Sum-rule bounds on the π polarizability of acrylonitrile

Acrylonitrile, C₃H₃N, is the planar all-trans zigzag CH₂–CH(CN), numbered 1 to 2 in that order, with C3–N4 on C2. Its chain bonds lie in the yz plane at ±30° to +y, with the even atoms towards +z, and all its angles are 120° (180° at a triple bond), with the zigzag continued by the CN on C2. It has C1–C2 = 1.34, C2–C3 = 1.43, C3–N4 = 1.16 and C–H = 1.09 Å. Ĥ is the Coulomb Hamiltonian of 4 π electrons (24 more are frozen) in 4 orbitals: π₁² π₂² of Hartree–Fock (RHF) in cc-pVDZ, and the 2 virtual π combinations closest to the STO-3G space. Its rounded integrals define a finite-basis problem, not the continuum one. Energies are in Eh, with totals counted from E(RHF) = −169.780 Eh. The Fock levels are π₁ −0.516 (40% on C3), π₂ −0.393 (36% on C1), π₃ 0.186 (46% on C1) and π₄ 0.403 (42% on C3). Percentages are uncertified weights of orbitals on atoms and, below, of vectors in excitations i → a of the RHF determinant (only the largest are listed).

ψ is the lowest of 20 ¹A′ states (in Cs). An excited state n, at ω above it, has strength s = |⟨n|Y|ψ⟩|², where Y sums the electrons' coordinates. Bound α_yy = 2Σs/ω, and likewise α_zz, in atomic units, from the sums m_k = Σsωᵏ, which are expectation values in ψ, and a sharp floor under ω. Bounds are rounded outwards. Widths are taken from the printed bounds; other table entries, intermediate steps and diagnostics use unrounded values.

Y takes ψ into 19 excited ¹A′ states, as 87% π₂ → π₃ and 6.2% π₁ → π₄. The lowest (29% π₁ → π₃) has ω ≥ Δ = 0.389. Both ψ and Δ come from an untimed diagonalization, and are then verified. The sums are m₀ = 3.53348, m₁ = 1.57908, m₂ = 0.722799 and m₃ = 0.343061. Putting every ω at Δ gives Unsöld's α_yy ≤ 2m₀/Δ = 7.0670/0.389 ≈ 18.2. The mean is a₁ = m₁/m₀ = 0.44689, so by convexity α_yy ≥ 7.0670/0.44689 ≈ 15.81. With the variance b₁² = m₂/m₀ − a₁² ≈ 0.00484, the worst case is a 2×2 matrix with elements a₁, b₁ and a* that has one level at Δ. That needs a* = 0.389 + 0.00484/(0.44689 − 0.389) ≈ 0.473, so α_yy ≤ 7.0670/(0.44689 − 0.00484/0.4727) ≈ 16.19. From m₃ the true element is a₂ ≈ 0.7242, and 7.0670/(0.44689 − 0.00484/0.7242) ≈ 16.053 is a lower bound again. In general the sums through m_2k fix k Lanczos steps, and α_yy = 2m₀/(a₁ − b₁²/(a₂ − b₂²/…)). As the derivatives of 1/ω alternate in sign, this is too low when cut off after a_k (Gauss), and too high when closed by the a* that puts a pole at Δ (Radau):
k | a_k | b_k | a* | α_yy ≥ | ≤ | width/middle
1 | 0.4469 | 0.06961 | 0.4727 | 15.81 | 16.19 | 2.4%
2 | 0.7242 | 0.2230 | 0.5867 | 16.053 | 16.087 | 0.21%
3 | 1.151 | 0.3653 | 0.6253 | 16.0694 | 16.0733 | 0.024%

The 3 steps take 0.3 ms. At k = 2, Gauss puts the rounded strengths 3.346 at 0.430 and 0.188 at 0.741, and Radau 1.374 at 0.389, 2.105 at 0.473 and 0.055 at 0.896. The uncertified spectrum's main lines are 0.315 at 0.390 (29% π₁ → π₃), 2.85 at 0.430 (84% π₂ → π₃) and 0.227 at 0.573 (42% π₁ → π₃). Radau's pole at Δ gives 44% of its bound, but the real level only 10% of α_yy. The upper side has 45% of the unrounded slack. The oscillator strengths sum to 2m₁ = 3.16, against 4 active electrons.

Z takes ψ into 19 excited ¹A′ states, as 54% π₂ → π₄ and 41% π₁ → π₃. The lowest (29% π₁ → π₃) has ω ≥ Δ = 0.389. Here m₀ = 0.9480, so α_zz ≤ 1.896/0.389 ≈ 4.88, and then:
k | a_k | b_k | a* | α_zz ≥ | ≤ | width/middle
1 | 0.5778 | 0.05470 | 0.4049 | 3.281 | 3.324 | 1.3%
2 | 0.7443 | 0.3185 | 0.6878 | 3.3044 | 3.3102 | 0.18%
3 | 1.040 | 0.4084 | 0.8631 | 3.30793 | 3.30889 | 0.029%

By each table's last row, the difference α_yy − α_zz lies in [12.76051, 12.76537], and its sign is settled at k = 1. At a frequency ν < 0.389, 2/ω becomes 1/(ω − ν) + 1/(ω + ν). At k = 3, the ν² coefficient of α_yy lies in [85.51, 85.82], and α_yy(ν) in:
ν | k = 1 | k = 2 | k = 3
0.12 | [17.04, 17.61] | [17.377, 17.444] | [17.4053, 17.4153]
0.23 | [21.5, 23.3] | [22.32, 22.65] | [22.423, 22.494]
0.35 | [40.9, 66.1] | [46.5, 57.0] | [47.8, 51.9]

Changing C3–N4 from 1.16 Å, with new orbitals:
C3–N4 | Δ | m₀ | a₁ | b₁ | α_yy at k = 1 | at k = 3
1.00 Å | 0.449 | 3.207 | 0.5033 | 0.113 | [12.74, 13.24] | [13.2139, 13.2161]
1.30 Å | 0.324 | 3.780 | 0.4084 | 0.0554 | [18.50, 18.91] | [18.7061, 18.7118]
1.40 Å | 0.287 | 3.934 | 0.3852 | 0.0587 | [20.42, 21.01] | [20.6938, 20.7029]

So α_yy rises at each step from 1.00 Å to 1.40 Å.